A sum of squares for the Ising model in a tilted field on an infinite chain with second-neighbour bonds

Each site has a spin ½ with Pauli matrices X, Y, Z, and a string is a product of these. H is the sum of h over all shifts of the site numbers. Enclose the ground-state energy per site, e₀, for
  (a) h = 2Z₁Z₂ + Z₁Z₃ − 5X₁ − Z₁
  (b) h = −3Z₁Z₂ + 3Z₁Z₃ − 2X₁ − Z₁

Bounds are rounded outwards (lower ones down, upper ones up). Unless stated otherwise, percentages come from the rounded numbers as printed.

(a) Giving each term its own lowest eigenvalue, e₀ ≥ −9. The aim is to write the energy as a constant plus squares A†A, whose means cannot be negative. H is unchanged by shifts. Average the ground state over them, and write ≃ between operators that then have equal means. In A†A, two strings with real coefficients leave a cross term only if they commute, and a relative factor i reverses that. Take
  A₁ = 3 + 6Z₂Z₃ + 2Z₃Z₄ − X₃ − Z₃ + iY₁Z₃ − 6iY₂Z₃
    A₁†A₁ = 88 + 36Z₂Z₃ + 12Z₃Z₄ − 6X₃ − 6Z₃ + 24Z₂Z₄ − 12Z₂ − 72X₂ − 4Z₄ − 2Y₁Y₃ + 12Y₂Y₃ − 12Y₁Y₂ ≃ 88 + 48Z₁Z₂ − 78X₁ − 22Z₁ + 24Z₁Z₃ − 2Y₁Y₃
Let W = A₁†A₁, and compare it with the energy term by term:
operator | coefficient in W | in 24h
Z₁Z₂ | 48 | 48
Z₁Z₃ | 24 | 24
X₁ | −78 | −120
Z₁ | −22 | −24
Y₁Y₃ | −2 | 0
1 | 88 | 0
So 24h ≃ W − 88 − 42X₁ − 2Z₁ + 2Y₁Y₃. As ⟨W⟩ ≥ 0 and no string's mean exceeds 1 in size, e₀ ≥ (−88 − 42 − 2 − 2)/24 = −67/12 ≥ −5.5834.

For an upper bound, start from the state with X₁ = X₂ = 1, repeated every two sites. With c = cos θ and s = sin θ, U = exp(iθG/2) has U†PU = cP + i·sPG if P anticommutes with G. Apply U, with all its repeats, in turn for
  G = Y₂Z₃, c₁ = 40/41, s₁ = −9/41
  G = Z₁Y₂, c₂ = 40/41, s₂ = −9/41
Only products of the fixed strings have nonzero means in the starting state, so ⟨Z₁Z₂⟩ = c₁s₂ = −360/1681, ⟨Z₁Z₃⟩ = ⟨Z₁⟩ = ⟨Z₂⟩ = 0, ⟨X₁⟩ = ⟨X₂⟩ = c₁c₂ = 1600/1681, ⟨Z₂Z₃⟩ = s₁c₂ = −360/1681, ⟨Z₂Z₄⟩ = c₁s₁c₂s₂ = 129600/2825761. The terms of h and of its shift by 1 give e₀ ≤ [2·(−360/1681) − 5·(1600/1681) + 2·(−360/1681) + 129600/2825761 − 5·(1600/1681)]/2 ≤ −5.1644.

Hence −5.5834 ≤ e₀ ≤ −5.1644, a gap of 8.1% of the trial energy's depth below the spectrum's mean (at 0). A ring of 12 sites gives −5.244 (uncertified).

(b) Term by term, e₀ ≥ −9. Average as before. Take
  A₁ = 10 − 3Z₁Z₂ + 6Z₁Z₃ − Z₁ − 6Z₂Z₃ − 7X₃ − 2Z₃ + 2iY₂Z₃ + 3iZ₁Y₃ + iZ₂Y₃ − 2iZ₃Y₄
    A₁†A₁ = 253 − 126Z₁Z₂ + 202Z₁Z₃ − 44Z₁ − 142Z₂Z₃ − 116X₃ − 52Z₃ + 30Z₂ + 18Z₁Z₂X₃ + 24Z₁Z₂Z₃ − 12Z₁X₂Z₃ + 2Z₁X₃ − 24X₂ − 28Y₂Y₃ + 28Y₃Y₄ − 4Z₂X₃ + 4X₂X₃ − 8Y₂Y₄ ≃ 253 − 268Z₁Z₂ + 202Z₁Z₃ − 66Z₁ − 140X₁ + 18Z₁Z₂X₃ + 24Z₁Z₂Z₃ − 12Z₁X₂Z₃ + 2Z₁X₃ − 4Z₁X₂ + 4X₁X₂ − 8Y₁Y₃
  A₂ = 8Z₁Z₂ + 8Z₂Z₃ − 2X₃ − 3Z₃ − 4iY₁Z₂ + iZ₁Y₂ − 2iZ₂Y₃
    A₂†A₂ = 162 + 128Z₁Z₃ − 32Z₁Z₂X₃ − 48Z₁Z₂Z₃ − 64X₁ + 16X₂ − 48Z₂ + 16Z₁X₂Z₃ − 32X₃ − 8Z₂Z₃ + 12Z₂X₃ − 8X₁X₂ + 16Y₁Y₃ ≃ 162 + 128Z₁Z₃ − 32Z₁Z₂X₃ − 48Z₁Z₂Z₃ − 80X₁ − 48Z₁ + 16Z₁X₂Z₃ − 8Z₁Z₂ + 12Z₁X₂ − 8X₁X₂ + 16Y₁Y₃
Let W = 2A₁†A₁ + A₂†A₂:
operator | in W | in 180h
Z₁Z₂ | 2·(−268) − 8 = −544 | −540
Z₁Z₃ | 2·202 + 128 = 532 | 540
X₁ | 2·(−140) − 80 = −360 | −360
Z₁ | 2·(−66) − 48 = −180 | −180
Z₁Z₂X₃ | 2·18 − 32 = 4 | 0
Z₁Z₂Z₃ | 2·24 − 48 = 0 | 0
Z₁X₂Z₃ | 2·(−12) + 16 = −8 | 0
Z₁X₃ | 2·2 = 4 | 0
Z₁X₂ | 2·(−4) + 12 = 4 | 0
X₁X₂ | 2·4 − 8 = 0 | 0
Y₁Y₃ | 2·(−8) + 16 = 0 | 0
1 | 2·253 + 162 = 668 | 0
So 180h ≃ W − 668 + 4Z₁Z₂ + 8Z₁Z₃ − 4Z₁Z₂X₃ + 8Z₁X₂Z₃ − 4Z₁X₃ − 4Z₁X₂. Thus e₀ ≥ (−668 − 4 − 8 − 4 − 8 − 4 − 4)/180 = −35/9 ≥ −3.8889.

For an upper bound, start from the uniform mixture with Z₁Z₂ = 1, Z₁Z₃ = −1, repeated every two sites. Apply U, with all its repeats, in turn for
  G = Y₁Z₂, c₁ = 12/13, s₁ = −5/13
  G = Z₁Y₂, c₂ = 24/25, s₂ = −7/25
Then ⟨Z₁Z₂⟩ = c₁c₂ = 288/325, ⟨Z₁Z₃⟩ = −c₁² = −144/169, ⟨X₁⟩ = −s₁c₂ = 24/65, ⟨Z₁⟩ = ⟨Z₂⟩ = 0, ⟨Z₂Z₃⟩ = −c₁c₂ = −288/325, ⟨Z₂Z₄⟩ = −c₂² = −576/625, ⟨X₂⟩ = −c₁s₂ = 84/325. The terms of h and of its shift by 1 give e₀ ≤ [−3·(288/325) + 3·(−144/169) − 2·(24/65) − 3·(−288/325) + 3·(−576/625) − 2·(84/325)]/2 ≤ −3.2881.

Hence −3.8889 ≤ e₀ ≤ −3.2881, a gap of 18% of the trial energy's depth below the spectrum's mean (at 0). A ring of 12 sites gives −3.387. Of the unrounded lower bound's slack in that ring, in shares rounded to add up, the squares in turn hold 55%, 20%, and the leftover terms 25%.